The transverse-field Ising model on a ring of 15 with third-neighbour bonds, at Γ = 0.5

With Pauli matrices on 15 sites, H = C − Γ Σ Xᵢ and C = Σ J ZᵢZⱼ over 30 bonds:
J = 1 on the path 1–2–…–15, 1–4, 1–13, 1–15, 2–5, 2–14, 3–6, 3–15, 4–7, 5–8, 6–9, 7–10, 8–11, 9–12, 10–13, 11–14, 12–15
Bound the lowest energy E₀.

Bounds are rounded outwards (lower ones down, upper ones up), and the values g(b) are rounded down before they are summed. Errors come from the printed bounds.

C is least, −22, in 30 configurations, such as {1,3,5,7,9,11,13} down, which frustrates 1–13, 2–14, 12–15, 14–15. So −22 − 15×0.5 = −29.5 ≤ E₀ ≤ −22. Give each site half of its bonds' energy, of size at most ½Σ|J|. Xᵢ anticommutes with that, so E₀ ≥ −15×√(0.5² + 2²) ≥ −30.924. That ignores frustration. Sharing out only 0.25C, and bounding the rest by C's minimum, E₀ ≥ −0.75×22 − 15×√(0.5² + 0.5²) ≥ −27.107.

No off-diagonal element is positive, so E₀ ≥ min Hψ/ψ over configurations, for any ψ > 0 (Barta). Take ψ = r^(C/2) with r = 0.61. If flipping site i raises C by 2bᵢ, then Hψ/ψ = Σ g(bᵢ) with g(b) = −b/2 − 0.5×0.61ᵇ, which is at least −2.07 at b = 4, −1.187 at 2, −0.5 at 0, −0.344 at −2, −1.612 at −4. The worst configuration at each value of C:
C | configurations | down spins of the worst | Hψ/ψ
−22 | 30 | {1,3,5,7,9,11,13} | 9g(4) + 4g(2) + 2g(0) ≥ −24.378
−18 | 90 | {1,3,5,7,9,11} | 9g(4) + 2g(2) + 2g(0) + 2g(−2) ≥ −22.692
−14 | 450 | {1,3,5,7,9,12} | 6g(4) + 5g(2) + 2g(0) + g(−2) + g(−4) ≥ −21.311
−10 | 1500 | {1,3,5,7,9} | 7g(4) + 2g(2) + 2g(0) + 2g(−2) + 2g(−4) ≥ −21.776
−6 | 4730 | {1,3,5,7,10} | 4g(4) + 4g(2) + 3g(0) + 2g(−2) + 2g(−4) ≥ −18.44
−2 | 9660 | {1,3,5,7} | 5g(4) + 2g(2) + 2g(0) + 2g(−2) + 4g(−4) ≥ −20.86
2 | 9450 | {1,2,3,5,7} | 2g(4) + 4g(2) + 2g(0) + 4g(−2) + 3g(−4) ≥ −16.1
6 | 4750 | {1,3,5} | 3g(4) + 2g(2) + 2g(0) + 2g(−2) + 6g(−4) ≥ −19.944
10 | 1536 | {1,3,6} | g(4) + 2g(2) + 3g(0) + 4g(−2) + 5g(−4) ≥ −15.38
14 | 480 | {1,3} | 2g(4) + 3g(0) + 2g(−2) + 8g(−4) ≥ −19.224
18 | 60 | {1,2} | 2g(2) + 6g(−2) + 7g(−4) ≥ −15.722
22 | 30 | {1} | g(4) + 4g(−2) + 10g(−4) ≥ −19.566
30 | 2 | {} | 15g(−4) ≥ −24.18
So Barta's bound is E₀ ≥ −24.378.

The eigenvector certifies −23.64604 ≤ E₀ ≤ −23.64603. It has mean X ≈ 0.30, and weight ≈ 0.89 on the 30 minima of C. Optimized Barta and Rayleigh bounds, with sizes counted after symmetry, and errors from that upper end relative to the 1.64603 that it gains below −22:
  log ψ ∝ C (1 parameter): −24.364 (44%) and −23.543 (6.3%)
  a weight per bond (2 parameters): −24.097 (27%) and −23.582 (3.9%)
  + ZᵢZⱼ at distance 2 (5 parameters, 0.1 s): −23.666 (1.2%) and −23.628 (1.1%)
  + all ZᵢZⱼ (7 parameters): −23.664 (1.1%) and −23.628 (1.1%)
  + any function of each bᵢ (9 parameters, 0.2 s): −23.658 (0.73%) and −23.6420 (0.24%)
Minimizing ⟨H⟩ subject only to ⟨O†O⟩ ≥ 0 needs no enumeration. It gives −27.433 (230%; 22 moments) with O spanned by 1 and single Paulis, −27.280 (221%; 52 moments) with bond ZZ too and −26.502 (174%; 368 moments, 2 s) with all bond strings.

The two simple lower bounds at other fields, each retuned, with wC shared out among the sites and the rest bounded by C's minimum:
Γ | w | anticommutation ≥ | r | Barta ≥ | E₀ ≤
0.25 | 0.15 | −24.56 | 0.52 | −22.94 | −22.66
1 | 0.55 | −32.20 | 0.7121 | −28.35 | −26.51
3 | 1 | −54.09 | 0.8614 | −51.77 | −48.03
10 | 1 | −152.98 | 0.9524 | −152.34 | −150.76